Testing a 2-RDM bound against second-order perturbation theory: 8 electrons in 6 orbitals of the molecule O=[SH2] with its O–S bond stretched to 2.20 Å

The molecule H₂OS (SMILES O=[SH2]), with its O–S bond stretched from 1.46 to 2.20 Å. Its heavy atoms lie in the xy plane. Bond lengths in Å: S–H4 1.42. We keep 8 electrons in 6 localized RHF/cc-pVDZ orbitals, and freeze the other 18. Filled in the mean field: 1 = σ(O–S), 2 = σ(S–H4), 3 = p(O), 4 = pz(O). Empty: 5 = σ*(S–H4), 6 = σ*(O–S).

H = Σ h_pq E_pq + ½ Σ (pq|rs)(E_pq E_rs − δ_qr E_ps), where E_pq = a_p†a_q + b_p†b_q, and a and b annihilate up and down electrons. Our bounds are for this finite model, defined by these rounded integrals, with h_pq = h_qp, (pq|rs) = (qp|rs) = (rs|pq) and all others zero. Repulsion integrals under 4 were replaced by their mean field. All energies are in millihartree.
h11 = −3131, h22 = −2814, h33 = −3708, h44 = −3706, h55 = −2150, h66 = −3599, h12 = −131, h14 = −8, h15 = −63, h16 = −401, h23 = −4, h24 = −5, h25 = −170, h26 = 107, h35 = 39, h45 = 61, h56 = 27
(11|11) = 516, (11|22) = 364, (11|33) = 345, (11|44) = 345, (11|55) = 356, (11|66) = 394, (22|22) = 608, (22|33) = 200, (22|44) = 201, (22|55) = 529, (22|66) = 238, (33|33) = 781, (33|44) = 702, (33|55) = 203, (33|66) = 661, (44|44) = 777, (44|55) = 203, (44|66) = 659, (55|55) = 517, (55|66) = 238, (66|66) = 696
(12|12) = 21, (13|13) = 7, (14|14) = 8, (15|15) = 20, (16|16) = 90, (25|25) = 132, (26|26) = 6, (34|34) = 39, (36|36) = 35, (46|46) = 35, (56|56) = 5
(11|12) = 17, (11|15) = 14, (11|16) = −44, (11|25) = 71, (11|26) = −10, (11|56) = −4, (22|12) = 28, (22|14) = 4, (22|15) = 24, (22|16) = −66, (22|23) = −5, (22|24) = −8, (22|25) = −41, (22|26) = 7, (22|35) = 8, (22|45) = 10, (22|56) = −9, (33|16) = 149, (33|25) = 22, (33|26) = −25, (33|35) = −20, (33|45) = −24, (44|16) = 149, (44|25) = 22, (44|26) = −25, (44|35) = −17, (44|45) = −28, (55|12) = 16, (55|15) = 14, (55|16) = −62, (55|23) = −4, (55|24) = −6, (55|25) = −57, (55|26) = 8, (55|35) = 8, (55|45) = 11, (55|56) = −6, (66|16) = 140, (66|25) = 34, (66|26) = −25, (66|35) = −15, (66|45) = −21
(12|15) = 18, (12|16) = −7, (12|26) = −8, (12|56) = −8, (13|36) = 14, (14|46) = 14, (15|16) = −4, (15|26) = −7, (15|56) = −9, (16|25) = −20, (16|26) = −9, (16|35) = −7, (16|45) = −10, (24|25) = 5, (25|56) = 6, (26|56) = 4

To see why a bound on the energy E of the lowest singlet is loose, we weaken the correlation. Let F = Σ ε_p n_p, where ε is the diagonal of the Fock matrix, and replace H by F + λ(H − F). Does the bound get the energy right to second order in λ, and which conditions make it do so? The variational 2-RDM (two-electron reduced density matrix) lower bound, or bootstrap, is a semidefinite program. Its unknowns are the one- and two-body moments (expectation values), and it minimizes ⟨H⟩ under conditions that the true state meets. The moments that it finds, the minimizer, need not be those of any state. They can be taken real, and averaged over spin rotations. We start with the sum rules ⟨N⟩ = 8, ⟨E_pq N⟩ = 8⟨E_pq⟩ and ⟨S²⟩ = 0, and with ⟨O†O⟩ ≥ 0 for every O that removes two electrons (the P condition), adds two (Q) or moves one (G). At each step we try further conditions, shortlist them by their results, and from that list keep the cheapest that gains at least half as much as the best, as λ → 0 when we aim at weak coupling and otherwise at λ = 1. But if we aim at weak coupling and some get the second order right, we keep the cheapest of those.

For orbital 1, say, α1 = a1†a1, β1 = b1†b1, α1′ = 1 − α1, n1 = E11, m1 = 2 − n1, S1 is its spin, and z1, s1 and d1 project on zero, single and double occupation. A configuration lists the number of electrons in each orbital. The upper bound comes from a trial state, here the lowest singlet eigenvector, at −15594.073. Its main configurations, with their weights rounded down, are 222200 92.4%, 220202 2.7%, 222002 2.4%, 202220 1.0%, 022202 0.63%, 122111 0.15%. Numbers are computed in floating point unless they are called proved. Proved bounds are rounded outwards. Unproved energies and gains can be off by 1 in their last digit, as we round them so that they add up. Working uses the printed numbers, an expectation value given without working uses the unrounded moments, and a 0 may be a small number rounded.

The ε_p = h_pp + Σ_i [2(pp|ii) − (pi|pi)], summed over filled i, are −543, −697, −479, −480, 280 and 139. The mean-field determinant has ⟨H⟩ = −15558.
Second-order perturbation theory lowers the energy by λ² times the sum over excitations of a squared matrix element divided by the rise in F. That is 132²/1954 ≈ 8.92 for 22→55, 90²/1364 ≈ 5.94 for 11→66, 35²/1236 ≈ 0.99 for 33→66, 35²/1238 ≈ 0.99 for 44→66, 4(7² − (−7)·(−20) + 20²)/1659 ≈ 0.75 for 12→56, 4·10²/1442 ≈ 0.28 for 14→56, 20²/1646 ≈ 0.24 for 11→55, 4·7²/1441 ≈ 0.14 for 13→56 and 0.16 for the rest, which add up to 18.41.

At λ = 1, ½ and ¼, the lowest singlet's energy less the determinant's, divided by λ², is −36.073, −22.753 and −20.211. The gaps that P, Q and G leave, divided by λ², are 5.253, 0.835 and 0.638. Their limit as λ → 0 comes from another semidefinite program, for the first- and second-order changes in the moments, and is 0.557. It isn't zero, so P, Q and G get even the second-order energy wrong.

Step 1. We aim at weak coupling, and look at λ = ¼, with the lowest eigenvector there as the trial state. We show a few of the moments, rounded, in units of 10⁻⁶. We mostly pick ones that differ a lot from the trial state's, or that a test below depends on.
moment | meaning | trial state | minimizer
d5 | σ*(S–H4) doubly occupied | 356 | 377
z1 | σ(O–S) empty | 306 | 324
m2n6 | holes in σ(S–H4) times electrons in σ*(O–S) | 48 | 310
n5n6 | electrons in σ*(S–H4) times electrons in σ*(O–S) | 57 | 363
S1·S5 | spin correlation of σ(O–S) and σ*(S–H4) | 7 | 22
E52² | a pair from σ(S–H4) to σ*(S–H4) | −37167 | −37686
E51E62 | electrons from σ(O–S) to σ*(S–H4) and from σ(S–H4) to σ*(O–S) | −1423 | 4050
Against the trial state, the minimizer changes the terms of H that move no electrons by +0.041. Among the others, it saves most on moving two electrons from σ(O–S) and σ(S–H4) to σ*(S–H4) and σ*(O–S) (−0.023), then a pair from σ(S–H4) to σ*(S–H4) (−0.017), then a pair from σ(O–S) to σ*(O–S) (−0.012).
With K = n5 + n6 electrons excited, ⟨K(K − 1)⟩/⟨K⟩ would be 1 for double excitations alone. It is 1.00 in the trial state and 1.34 in the minimizer, whose excitations come in larger bunches.

To leading order, a double excitation's probability is the square of its amplitude, the moment that moves two electrons from given filled to given empty spin orbitals. So the sum of those squares, divided by half the number of excited electrons, should be at most 1 to that order. It is 0.996 in the trial state and 1.042 in the minimizer, which gets more amplitude than it pays for in excited electrons.

To find the numbered tests, we scan thousands of simple inequalities at the minimizer, and pick a few that it breaks, favouring short ones with a large estimated gain.

(1) The spin of σ(O–S) can couple to σ*(S–H4) only while that holds one electron, and S1·S5 is −¾ in a singlet and ¼ in a triplet. So S1·S5 ≤ ¼ s5.
⟨¼ s5 − S1·S5⟩ = ¼(33) − 22 = −13.75, which is impossible. The trial state gives 6.9.

(2) W = S1·S6 − S1·S5 vanishes unless σ(O–S) has an unpaired electron. If only orbital 6 has one too, W ≥ −¾, and if only 5 has, W ≥ −¼. If both have, W is 0 in the quartet and ±½√3 in the doublets. So, rounding down, W ≥ −⅞ s1.
⟨⅞ s1 + S1·S6 − S1·S5⟩ = ⅞(48) + (−39) − 22 = −19, which is impossible. The trial state gives 10.9. Mixing in 19/29.9 ≈ 64% of the trial state would repair it, so alone it can close at most that much of the gap.

Erdahl's T1 condition is ⟨O†O + OO†⟩ ≥ 0 for any sum O of products of three annihilators. The three-body terms cancel. T2 is like T1, but for products of a creator followed by two annihilators. T2′ extends T2 by letting each of its two squares add its own single annihilators, on any of the same orbitals, to O. Braces limit O to some orbitals. Three sets in braces give the orbitals for each of O's three factors. Doublet or quartet limits O to that spin.
A condition's cost is its number of Lagrange multipliers: one for an equation or inequality, and r(r + 1)/2 for each spin block with r rows, which makes 2034 for P, Q and G.
Several candidates are chosen in advance, with each factor on all the filled or all the empty orbitals. They include two blocks of T2′ that we already expect, together, to get the second order right. To search for good orbitals for another condition, we estimate the gains of many choices at the λ that we look at, solve with up to three of the most promising, and list the best at that λ. Other candidates may just take the orbitals of a numbered test. In all we solve with 17 conditions, and list 13.
condition | cost | gap/λ² at 1 | at ½ | at ¼ | as λ → 0
(2) alone | 1 | 4.992 | 0.796 | 0.603 | 0.532
(1) for every choice of orbitals | 30 | 4.885 | 0.794 | 0.607 | 0.538
T2 on {1,2,3,4}†{5,6}{5,6} | 146 | 5.253 | 0.835 | 0.638 | 0.557
quartet T1 | 210 | 5.253 | 0.835 | 0.638 | 0.557
T1 on {1,2,5,6} | 220 | 3.800 | 0.528 | 0.404 | 0.405
T2′ on {1,2,3,4}†{5,6}{5,6} | 416 | 5.156 | 0.475 | 0.187 | 0.068
T1 on {1,2,3,4}{1,2,3,4}{5,6} | 606 | 4.361 | 0.645 | 0.395 | 0.323
T1 on {1,2}{5,6}{1,2,3,4,5,6} | 606 | 4.162 | 0.576 | 0.402 | 0.364
T2′ on {1,2,4}†{1,2}{5,6} | 673 | 4.585 | 0.396 | 0.217 | 0.152
T2′ on {1,2}†{1,5,6}{2,5,6} | 744 | 4.480 | 0.345 | 0.201 | 0.162
T2′ on {5,6}†{1,2,3,4}{1,2,3,4} | 1068 | 5.253 | 0.634 | 0.215 | 0.047
T2′ on {1,2,3,4}†{5,6}{5,6} plus T2′ on {5,6}†{1,2,3,4}{1,2,3,4} | 1484 | 5.156 | 0.397 | 0.120 | 0.000
T2 on {1,2,3,4}†{1,2,3,4}{5,6} | 2608 | 4.145 | 0.354 | 0.175 | 0.093
The cheapest that gets the second order right, to these digits, is T2′ on {1,2,3,4}†{5,6}{5,6} plus T2′ on {5,6}†{1,2,3,4}{1,2,3,4}. We keep T2′ on {1,2,3,4}†{5,6}{5,6} plus T2′ on {5,6}†{1,2,3,4}{1,2,3,4}.

Step 2. We aim at full strength, and look at λ = 1. The unit is now 10⁻⁴.
moment | meaning | trial state | minimizer
m1 | holes in σ(O–S) | 185 | 389
m1n5 | holes in σ(O–S) times electrons in σ*(S–H4) | 48 | 383
n5n6 | electrons in σ*(S–H4) times electrons in σ*(O–S) | 64 | 627
S1·S5 | spin correlation of σ(O–S) and σ*(S–H4) | 3 | 60
E61² | a pair from σ(O–S) to σ*(O–S) | −1547 | −2097
Against the trial state, the minimizer changes the terms of H that move no electrons by +8.30. Among the others, it saves most on moving a pair from σ(O–S) to σ*(O–S) (−4.95), then an electron from σ(O–S) to σ*(O–S) (−3.87).
⟨K(K − 1)⟩/⟨K⟩ is 1.49, against 1.03 in the trial state.

(3) This tests the spins and occupations of σ(O–S), σ(S–H4) and σ*(S–H4) with the T1 operators u = a1a2b5 and v = b1a2a5, writing (u,v) for ⟨u†v + vu†⟩.
(u,u) = ⟨α1α2β5 + α1′α2′β5′⟩ = ⟨β5 + α1′α2′ − α1′β5 − α2′β5⟩ = 201 + 27 − 116 − 134 = −22, which is already impossible
(v,v) = ⟨β1α2α5 + β1′α2′α5′⟩ = ⟨α5 + β1′α2′ − β1′α5 − α2′α5⟩ = 201 + 30 − 116 − 134 = −19, which is already impossible
(u,v) = ⟨−a1†b5†b1a5⟩ = 40
For O = u − v, (O,O) = −22 + (−19) − 2(40) = −121, which is impossible. The trial state gives 19.6.

(4) The spin of σ*(S–H4) can couple to σ(O–S) only while that holds one electron. So S1·S5 ≤ ¼ s1.
⟨¼ s1 − S1·S5⟩ = ¼(128) − 60 = −28, which is impossible. The trial state gives 9.5.

We solve with 11 conditions, and list 6.
condition | cost | gap/λ² at 1 | at ½ | at ¼ | as λ → 0
(4) for every choice of orbitals | 30 | 4.848 | 0.397 | 0.120 | 0.000
T1 on {1,2,5} | 37 | 4.361 | 0.371 | 0.114 | 0.000
T2 on {1,5,6} | 423 | 4.580 | 0.378 | 0.116 | 0.000
T2 on {5,6}†{1,2,3,4}{5,6} | 664 | 4.943 | 0.321 | 0.094 | 0.000
T1 on {1,2,4,5,6} | 875 | 3.589 | 0.248 | 0.077 | 0.000
T2 on {1,4,5,6}†{2,5}{1,2,5,6} | 1386 | 3.934 | 0.193 | 0.065 | 0.000
We keep T1 on {1,2,5}.

Step 3. We aim at full strength, and look at λ = 1.
moment | meaning | trial state | minimizer
m1n5 | holes in σ(O–S) times electrons in σ*(S–H4) | 48 | 358
m2n6 | holes in σ(S–H4) times electrons in σ*(O–S) | 47 | 370
n5n6 | electrons in σ*(S–H4) times electrons in σ*(O–S) | 64 | 590
E61 | an electron from σ(O–S) to σ*(O–S) | 497 | 664
E61² | a pair from σ(O–S) to σ*(O–S) | −1547 | −1965
Against the trial state, the minimizer changes the terms of H that move no electrons by +8.22. Among the others, it saves most on moving an electron from σ(O–S) to σ*(O–S) (−4.18), then a pair from σ(O–S) to σ*(O–S) (−3.76), then two electrons from σ(O–S) and pz(O) to σ*(S–H4) and σ*(O–S) (−1.28).
⟨K(K − 1)⟩/⟨K⟩ is 1.48, against 1.03 in the trial state.

(5) This tests the amplitude for moving a pair from σ(O–S) to σ*(O–S) with the T2 operators u = b6†a1b5, v = b1†a1b4 and w = b1†b5a6.
(u,u) = ⟨α1β5β6′ + α1′β5′β6⟩ = ⟨β5 − α1′β5 + α1′β6 − β5β6⟩ = 213 − 95 + 120 − 146 = 92
(v,v) = ⟨α1β1′β4 + α1′β1β4′⟩ = ⟨β1′ − α1′β1′ + α1′β4′ − β1′β4′⟩ = 178 − 115 + 38 − 33 = 68
(w,w) = ⟨β1′β5α6 + β1β5′α6′⟩ = ⟨1 − β1′ − β5 − α6 + β1′β5 + β1′α6 + β5α6⟩ = 10000 − 178 − 213 − 719 + 85 + 120 + 149 = 9244
(u,v) = ⟨b4†b6†b5b1⟩ = 11
(u,w) = ⟨a6†b6†b1a1⟩ = −983
(v,w) = ⟨−a6†b5†b4a1⟩ = −360
For O = 8u + 3v + w, (O,O) = 64(92) + 9(68) + 9244 + 48(11) + 16(−983) + 6(−360) = −1616, which is impossible. The trial state gives 7845.

We solve with 8 conditions, and list 6.
condition | cost | gap/λ² at 1 | at ½ | at ¼ | as λ → 0
(5) with any coefficients | 6 | 4.324 | 0.371 | 0.114 | 0.000
T1 on {1,2,3,4}{5,6}{5,6} | 146 | 4.361 | 0.371 | 0.114 | 0.000
quartet T1 | 210 | 4.361 | 0.371 | 0.114 | 0.000
T2 on {5,6}†{1,2,3,4}{5,6} | 664 | 4.353 | 0.313 | 0.091 | 0.000
T2′ on {1,2,5}†{1,2,6}{1,5,6} | 1446 | 1.342 | 0.156 | 0.058 | 0.000
T2 on {1,2,3,4}†{1,2,3,4}{5,6} | 2608 | 3.981 | 0.258 | 0.071 | 0.000
We keep T2′ on {1,2,5}†{1,2,6}{1,5,6}.

Step 4. We aim at full strength, and look at λ = 1.
moment | meaning | trial state | minimizer
d5 | σ*(S–H4) doubly occupied | 117 | 130
m2n6 | holes in σ(S–H4) times electrons in σ*(O–S) | 47 | 320
n5n6 | electrons in σ*(S–H4) times electrons in σ*(O–S) | 64 | 358
E61 | an electron from σ(O–S) to σ*(O–S) | 497 | 548
E53E45 | electrons from p(O) to σ*(S–H4) and from σ*(S–H4) to pz(O) | 28 | 121
Against the trial state, the minimizer changes the terms of H that move no electrons by +4.04. Among the others, it saves most on moving an electron from σ(O–S) to σ*(O–S) (−1.69), then two electrons from σ(O–S) and pz(O) to σ*(S–H4) and σ*(O–S) (−0.68), then a pair from σ(S–H4) to σ*(S–H4) (−0.51).
⟨K(K − 1)⟩/⟨K⟩ is 1.35, against 1.03 in the trial state.

(6) This tests the amplitude for moving an electron from p(O) to pz(O) with the T2 operators u = b5†a4a5, v = b5†a3a5 and w = b5†a2a5.
(u,u) = ⟨α4α5β5′ + α4′α5′β5⟩ = ⟨α5 − α4′α5 + α4′β5 − α5β5⟩ = 159 − 61 + 40 − 130 = 8
(v,v) = ⟨α3α5β5′ + α3′α5′β5⟩ = ⟨α5 − α3′α5 + α3′β5 − α5β5⟩ = 159 − 38 + 27 − 130 = 18
(w,w) = ⟨α2α5β5′ + α2′α5′β5⟩ = ⟨α5 − α2′α5 + α2′β5 − α5β5⟩ = 159 − 127 + 125 − 130 = 27
(u,v) = ⟨a4†a3α5 − a4†a3β5⟩ = −45 − (−30) = −15
(u,w) = ⟨a4†a2α5 − a4†a2β5⟩ = 3 − 13 = −10
(v,w) = ⟨a3†a2α5 − a3†a2β5⟩ = 2 − 10 = −8
For O = 4u + 3v + 2w, (O,O) = 16(8) + 9(18) + 4(27) + 24(−15) + 16(−10) + 12(−8) = −218, which is impossible. The trial state gives 98.

We can ask that a few orbitals have a positive reduced density matrix, with only the electron numbers and spins that the other orbitals can complete. Its higher moments are new unknowns, shared with any other condition on those orbitals.
We solve with 6 conditions, and list 5.
condition | cost | gap/λ² at 1 | at ½ | at ¼ | as λ → 0
density matrix of {2,3,4,5} | 507 | 0.954 | 0.091 | 0.030 | 0.000
density matrix of {1,2,5,6} | 507 | 0.369 | 0.023 | 0.005 | 0.000
T2 on {5,6}†{1,2,3,4}{5,6} | 664 | 1.289 | 0.153 | 0.057 | 0.000
all of T1 | 2695 | 0.943 | 0.075 | 0.020 | 0.000
T2′ on {1,2,4,5,6}†{1,2,5}{1,2,5,6} | 4120 | 0.778 | 0.067 | 0.023 | 0.000
We keep the density matrix of {1,2,5,6}.

At λ = 1 the gap is now 0.369, and the error in the second-order energy has gone from 0.557 to 0.000. Leaving out each addition in turn would lose 0.001, 0.000, 0.000 and 0.973 at λ = 1. For comparison, P, Q and G would leave 3.128 with all of T1 at a cost of 2695, or 0.028 with all of T2′ at a cost of 30201.

For the conditions that we kept, the Lagrange multipliers write H as a constant plus terms with nonnegative expectation values (a sum-of-squares certificate, too long to print). Rounding them and the trial state, checking in exact arithmetic and rounding the result outwards proves −15594.442 ≤ E ≤ −15594.072.
Evaluating the certificate in the trial state shows where the remaining gap is, rounded so as to add up: 0.016 in P, 0.068 in Q, 0.227 in G, 0.008 in T2′ on {1,2,3,4}†{5,6}{5,6} plus T2′ on {5,6}†{1,2,3,4}{1,2,3,4} and 0.050 in the density matrix of {1,2,5,6}. The other conditions have under 0.001 each.